XY network of six spins with a staggered mode

With Pauli matrices X, Y, Z, and no cut-off on the quanta, whose energy is the unit,
H = h + a†a + gV(a + a†), g = 0.4,
h = 0.5(X₁X₂ + Y₁Y₂ + X₁X₅ + Y₁Y₅ + X₂X₃ + Y₂Y₃ + X₂X₆ + Y₂Y₆ + X₃X₄ + Y₃Y₄ + X₄X₅ + Y₄Y₅ + X₄X₆ + Y₄Y₆ + X₅X₆ + Y₅Y₆),
V = Z₁ − Z₂ + Z₃ + Z₄ − Z₅ + Z₆.
Enclose the lowest energy E.

Bounds are rounded outwards (lower ones down, upper ones up). Gaps come from the printed numbers.

h has the lowest level −4.223. With |A|² = A†A, dropping |a + gV|² leaves h − 0.16V² ≥ −6.837, where
V² = 6 − 2(Z₁Z₂ − Z₁Z₃ − Z₁Z₄ + Z₁Z₅ − Z₁Z₆ + Z₂Z₃ + Z₂Z₄ − Z₂Z₅ + Z₂Z₆ − Z₃Z₄ + Z₃Z₅ − Z₃Z₆ + Z₄Z₅ − Z₄Z₆ + Z₅Z₆).
The bound ignores the commutators
C = [h, V] = 2i(X₁Y₂ − Y₁X₂ + X₁Y₅ − Y₁X₅ − X₂Y₃ + Y₂X₃ − X₂Y₆ + Y₂X₆ + X₄Y₅ − Y₄X₅ − X₅Y₆ + Y₅X₆),
D = [V, C] = −8(X₁X₂ + Y₁Y₂ + X₁X₅ + Y₁Y₅ + X₂X₃ + Y₂Y₃ + X₂X₆ + Y₂Y₆ + X₄X₅ + Y₄Y₅ + X₅X₆ + Y₅Y₆),
C†C = 48 − 8(Z₁Z₂ − X₁X₃ − Y₁Y₃ − X₁X₄ − Y₁Y₄ + Z₁Z₅ + Z₂Z₃ + Z₂Z₆ − X₃X₆ − Y₃Y₆ + Z₄Z₅ − X₄X₆ − Y₄Y₆ + Z₅Z₆) + 16(X₁X₆ + Y₁Y₆ + X₂X₅ + Y₂Y₅) − 8(X₁X₂Y₃Y₅ − X₁Y₂X₃Y₅ − Y₁X₂Y₃X₅ + Y₁Y₂X₃X₅ − X₁Y₂X₄Y₅ + X₁Y₂Y₄X₅ + Y₁X₂X₄Y₅ − Y₁X₂Y₄X₅ + X₁X₂Y₅Y₆ + X₁Y₂X₅Y₆ + Y₁X₂Y₅X₆ + Y₁Y₂X₅X₆ + X₂Y₃X₄Y₅ − X₂Y₃Y₄X₅ − Y₂X₃X₄Y₅ + Y₂X₃Y₄X₅ − X₂Y₃X₅Y₆ + X₂Y₃Y₅X₆ + Y₂X₃X₅Y₆ − Y₂X₃Y₅X₆ + X₂X₄Y₅Y₆ − X₂Y₄X₅Y₆ − Y₂X₄Y₅X₆ + Y₂Y₄X₅X₆) + 16(X₁Y₂Y₅X₆ + Y₁X₂X₅Y₆).

Eigenstates have ⟨[H, Va]⟩ = ⟨(C − V)a − gV²⟩ = 0. Adding cg times this and its adjoint turns the square into |a + g(1 − c)V − gcC|², and leaves h − g²[(1 + c²)V² − c(1 − c)D + c²C†C]. Its lowest level, a lower bound on E for any c, is at least −6.708 at c = 0.03, −6.651 at 0.05, −6.613 at 0.1, −6.728 at 0.15 and −7.007 at 0.2 (near the best of eleven values tried, 20 ms in all). For c = 0.1 the operator is
h − 0.1616V² + 0.0144D − 0.0016C†C.

The adiabatic bound works with the coordinate q = (a + a†)/2 instead. The zero-point energy of an oscillator of frequency κ gives a†a ≥ (1 − κ²)q² − (1 − κ)/2, and what is left can be minimized at each q. The lowest level of h + 0.8qV is concave in q, so it lies above its chords, and its slope is at most 4.8 in size. At q = 0, ±0.4, …, ±2.8 it is at least −4.223, −4.539, −5.51, −7.04, −8.706, −10.451, −12.245, −14.071. With κ = 0.05 the worst piece is −1.481 − 4.485q + 0.9975q² − 0.475, at q ≈ 2.248, so E ≥ −6.998. A finer and wider grid gives −6.993 at κ = 0.05, and a coherent state at q = 2.2 gives E ≤ −6.502.

Ritz gives −4.571 with 1 quantum, −4.764 with 2, −5.640 with 4, −6.374 with 8 and −6.53300 with 16. From below, E ≥ x if every 64×64 pivot Fₙ = h + n − x − (n + 1)g²VFₙ₊₁⁻¹V is positive, where a completed square shows Fₙ ≥ n/2 for large n. With that and Ritz at 38 quanta, E is in [−6.5332745, −6.5332744] (0.2 s). Relative to the shift from h's level (≈ 2.31) the gaps are 13% (square), 3.5% (commutator) and 20% (adiabatic).

uncertified means | h | V² | D | C†C
lowest level at c = 0 | −2.00 | 30.22 | 32.27 | 87.01
at c = 0.1 | −1.60 | 32.37 | 25.67 | 93.14
Ritz state, with ⟨a†a⟩ ≈ 5.0 | −1.50 | 32.71 | 24.06 | 95.84

As g varies, with the lower bounds on the left:
g | square | commutator (c) | adiabatic (κ) | E | coherent state
0.1 | −4.305 | −4.264 (0.2) | −4.258 (0.93) | [−4.247, −4.246] | −4.222
0.2 | −4.563 | −4.398 (0.2) | −4.376 (0.7) | [−4.325, −4.324] | −4.222
0.3 | −5.037 | −4.674 (0.15) | −4.963 (0.1) | [−4.555, −4.554] | −4.489
0.4 | −6.837 | −6.613 (0.1) | −6.993 (0.05) | [−6.534, −6.533] | −6.502
0.6 | −13.468 | −13.346 (0.05) | −13.801 (0) | [−13.307, −13.306] | −13.297
0.8 | −23.329 | −23.259 (0.03) | −23.734 (0) | [−23.236, −23.235] | −23.232